Charge transfer with four strictly correlated electrons on 10 sites of a triangular lattice

A finite lattice model has four electrons, at most two per site. Along two unit vectors at 60°, the sites are A (1,0), B (0,1), C (7,0), D (7,1), E (5,2), F (6,2), G (7,2), H (5,4), J (4,5), K (4,6). The softened Coulomb pair energy 120/√(r² + 2) is rounded to w = 69, 54, 49, 40, 36, 32, 31, 26, 22, 22, 21, 19, 19, 18, 17, 17, 16, 16, 15, 15 at squared distances r² = 1, 3, 4, 7, 9, 12, 13, 19, 27, 28, 31, 36, 39, 43, 48, 49, 52, 57, 61, 63. A pair on one site has w = 85. For 0 ≤ x ≤ 0.8 the mean occupations are ρ = A 0.2, B 0.5, C 0.8 − x, D 0.6, E 0.4, F 0.5, G 0.8 − x, H x, J 0.2, K x. A plan is a mixture of configurations (lists of occupied sites) with these means, and V(x) is the least mean repulsion of any plan.

The pair energies are
   A  B  C  D  E  F  G  H  J  K
A 85 69 19 18 22 19 16 17 17 15
B    85 18 17 21 18 16 17 17 15
C       85 69 49 54 49 32 26 22
D          85 54 69 69 40 31 26
E             85 69 49 49 40 31
F                85 69 54 40 32
G                   85 49 36 31
H                      85 69 54
J                         85 69
K                            85

Lower bounds. For a potential u on the sites, let c be the least of repulsion minus summed u over the 615 configurations. Averaging over a plan gives V(x) ≥ c + Σ u_i ρ_i(x), a line of slope u_H + u_K − u_C − u_G. Each u below is optimal at the stated x, and a configuration that attains c is in brackets.
1. At x = 0, u = (2, 0, 113, 137, 103, 125, 116, 70, 44, 27) has c = 204 − 334 = −130 (ACEG) and Σuρ = 378.3 − 132x, so V ≥ 248.3 − 132x.
2. At x = 0.8, u = (1, 0, 57, 76, 85, 97, 75, 90, 72, 56) has c = 170 − 223 = −53 (ADHK) and Σuρ = 248.3 + 14x, so V ≥ 195.3 + 14x.
3. Lines 1 and 2 cross at x ≈ 0.36, where u = (2, 0, 83, 107, 89, 106, 95, 67, 44, 29) has c = 204 − 269 = −65 (ACEG) and Σuρ = 304.4 − 82x, so V ≥ 239.4 − 82x.
4. Lines 1 and 3 cross at x ≈ 0.18, where u = (2, 0, 97, 121, 98, 120, 103, 70, 47, 29) has c = 204 − 300 = −96 (ACEG) and Σuρ = 341.6 − 101x, so V ≥ 245.6 − 101x.
5. Lines 2 and 3 cross at x ≈ 0.46, where u = (2, 0, 69, 92, 89, 106, 94, 94, 71, 56) has c = 182 − 259 = −77 (ACGH) and Σuρ = 288.8 − 13x, so V ≥ 211.8 − 13x.
6. Lines 1 and 4 cross at x ≈ 0.09, where u = (2, 0, 109, 133, 101, 123, 114, 72, 46, 29) has c = 204 − 326 = −122 (ACEG) and Σuρ = 369.7 − 122x, so V ≥ 247.7 − 122x.
7. Lines 3 and 4 cross at x ≈ 0.33, where u = (2, 0, 88, 112, 89, 111, 100, 67, 44, 29) has c = 204 − 279 = −75 (ACEG) and Σuρ = 317.9 − 92x, so V ≥ 242.9 − 92x.
8. Lines 2 and 5 cross at x ≈ 0.61, where u = (1, 0, 58, 81, 85, 102, 84, 94, 71, 56) has c = 170 − 232 = −62 (ADHK) and Σuρ = 261.6 + 8x, so V ≥ 199.6 + 8x.
9. Lines 1 and 6 cross at x = 0.06, where u = (2, 0, 111, 135, 101, 123, 114, 70, 44, 27) has c = 204 − 328 = −124 (ACEG) and Σuρ = 372.1 − 128x, so V ≥ 248.1 − 128x.
10. Lines 5 and 8 cross at x ≈ 0.58, where u = (1, 0, 65, 88, 85, 102, 91, 94, 71, 56) has c = 182 − 251 = −69 (ACGH) and Σuρ = 277 − 6x, so V ≥ 208 − 6x.
11. Lines 2 and 8 cross at x ≈ 0.72, where u = (1, 0, 58, 77, 85, 98, 76, 90, 71, 56) has c = 170 − 224 = −54 (ADHK) and Σuρ = 250.8 + 12x, so V ≥ 196.8 + 12x.
12. Lines 5 and 10 cross at x ≈ 0.54, where u = (1, 0, 68, 91, 88, 105, 94, 94, 71, 56) has c = 182 − 257 = −75 (ACGH) and Σuρ = 286.3 − 12x, so V ≥ 211.3 − 12x.

Upper bounds. At both ends, and wherever the highest line changes, a plan attains it:
x = 0: 0.3 BCFG + 0.2 ADEG + 0.1 BCDF + 0.1 BCEG + 0.1 CDEG + 0.1 CDFJ + 0.1 CDGJ costs 0.3·224 + 0.2·228 + 0.1·245 + 0.1·202 + 0.1·339 + 0.1·289 + 0.1·280 = 248.3.
Lines 1 and 9, x = 0.2/4 = 0.05: 0.3 BCFG + 0.2 ADEG + 0.1 BCEG + 0.1 CDFJ + 0.1 CDGJ + 0.05 BCDF + 0.05 BDEG + 0.05 CDEH + 0.05 CDFK costs 0.3·224 + 0.2·228 + 0.1·202 + 0.1·289 + 0.1·280 + 0.05·245 + 0.05·226 + 0.05·293 + 0.05·272 = 241.7.
Lines 9 and 6, x = 0.4/6 = 1/15: 0.3 BCFG + 1/6 ADEG + 2/15 BCEG + 2/15 CDFJ + 1/15 BDEG + 1/15 CDFK + 1/15 CDGJ + 1/30 ADDH + 1/30 CDEH costs 0.3·224 + (1/6)·228 + (2/15)·202 + (2/15)·289 + (1/15)·226 + (1/15)·272 + (1/15)·280 + (1/30)·218 + (1/30)·293 = 7187/30.
Lines 6 and 4, x = 2.1/21 = 0.1: 0.3 BCFG + 0.2 CDFJ + 0.1 ADDH + 0.1 ADEG + 0.1 BCEG + 0.1 BDEG + 0.1 CEGK costs 0.3·224 + 0.2·289 + 0.1·218 + 0.1·228 + 0.1·202 + 0.1·226 + 0.1·231 = 235.5.
Lines 4 and 7, x = 2.7/9 = 0.3: 0.3 CEGK + 0.2 ADFH + 0.2 BDFJ + 0.1 BCEG + 0.1 BCFG + 0.1 BDDH costs 0.3·231 + 0.2·217 + 0.2·192 + 0.1·202 + 0.1·224 + 0.1·216 = 215.3.
Lines 7 and 3, x = 3.5/10 = 0.35: 0.3 CEGK + 0.2 BDFJ + 0.15 ADFH + 0.1 BCEG + 0.1 BDFH + 0.05 ACGH + 0.05 BDDH + 0.05 BDFK costs 0.3·231 + 0.2·192 + 0.15·217 + 0.1·202 + 0.1·215 + 0.05·182 + 0.05·216 + 0.05·177 = 210.7.
Lines 3 and 5, x = 27.6/69 = 0.4: 0.3 CEGK + 0.2 BDFJ + 0.1 ACGH + 0.1 ADFH + 0.1 BDEH + 0.1 BDFH + 0.1 BDFK costs 0.3·231 + 0.2·192 + 0.1·182 + 0.1·217 + 0.1·198 + 0.1·215 + 0.1·177 = 206.6.
Lines 5 and 12, x = 0.5: 0.2 BDFJ + 0.2 BDFK + 0.1 ACGH + 0.1 AEGH + 0.1 BDEH + 0.1 CEGK + 0.1 CFHK + 0.1 DEHK costs 0.2·192 + 0.2·177 + 0.1·182 + 0.1·202 + 0.1·198 + 0.1·231 + 0.1·248 + 0.1·254 = 205.3.
Lines 12 and 10, x = 3.3/6 = 0.55: 0.2 BDFJ + 0.15 BDEH + 0.15 BDFK + 0.15 CFHK + 0.1 AEGK + 0.1 DEHK + 0.05 ACGH + 0.05 AEGH + 0.05 CGHK costs 0.2·192 + 0.15·198 + 0.15·177 + 0.15·248 + 0.1·164 + 0.1·254 + 0.05·182 + 0.05·202 + 0.05·237 = 204.7.
Lines 10 and 8, x = 8.4/14 = 0.6: 0.2 BDFJ + 0.2 CFHK + 0.1 ADHK + 0.1 AEGK + 0.1 BDEH + 0.1 BDFK + 0.1 BEGH + 0.1 DEHK costs 0.2·192 + 0.2·248 + 0.1·170 + 0.1·164 + 0.1·198 + 0.1·177 + 0.1·201 + 0.1·254 = 204.4.
Lines 8 and 11, x = 2.8/4 = 0.7: 0.2 BDFJ + 0.2 BFHK + 0.2 DEHK + 0.1 ADHK + 0.1 AEGK + 0.1 BDEH + 0.1 CFHK costs 0.2·192 + 0.2·190 + 0.2·254 + 0.1·170 + 0.1·164 + 0.1·198 + 0.1·248 = 205.2.
Lines 11 and 2, x = 1.5/2 = 0.75: 0.3 DEHK + 0.25 BFHK + 0.15 BDFJ + 0.1 ADHK + 0.05 AEGK + 0.05 AFHK + 0.05 BCFJ + 0.05 BDEH costs 0.3·254 + 0.25·190 + 0.15·192 + 0.1·170 + 0.05·164 + 0.05·191 + 0.05·173 + 0.05·198 = 205.8.
x = 0.8: 0.3 BFHK + 0.3 DEHK + 0.1 ADHK + 0.1 AFHK + 0.1 BDEJ + 0.1 BDFJ costs 0.3·190 + 0.3·254 + 0.1·170 + 0.1·191 + 0.1·180 + 0.1·192 = 206.5.
Mixing neighbouring plans attains it in between, so V is exact throughout. Its greatest sag below its end-to-end chord is 20.8, and relative to that the largest gap was 44% with 2 lines, 20% with 3 or 4, 3.0% with 5 to 7, 1.3% with 8 or 9, 0.32% with 10 and 0.21% with 11.

At a kink two potentials are optimal, so their difference stops a combination of counts n from fluctuating:
x | slope | in every optimal plan
0.05 | −132 → −128 | n(ABHJK) = 1
1/15 | −128 → −122 | n(HJK) − n(CD) = −1
0.1 | −122 → −101 | n(J) − 2n(H) − 3n(EF) − 11n(G) − 12n(CD) = −26, and also n(CDG) = 2
0.3 | −101 → −92 | 3n(ABK) + 2n(GHJ) = 5
0.35 | −92 → −82 | n(CDFG) = 2
0.4 | −82 → −13 | 27n(HJK) − n(G) − 14n(C) − 15n(D) = 12, and also n(CD) = 1
0.5 | −13 → −12 | n(BGHJK) = 2
0.55 | −12 → −6 | n(ABHJK) = 2
0.6 | −6 → 8 | n(CDG) = 1
0.7 | 8 → 12 | 2n(G) + n(DFH) = 2
0.75 | 12 → 14 | n(J) − n(CDFG) = −1
For any bias b between −82 and −13, V(x) − bx is least at x = 0.4.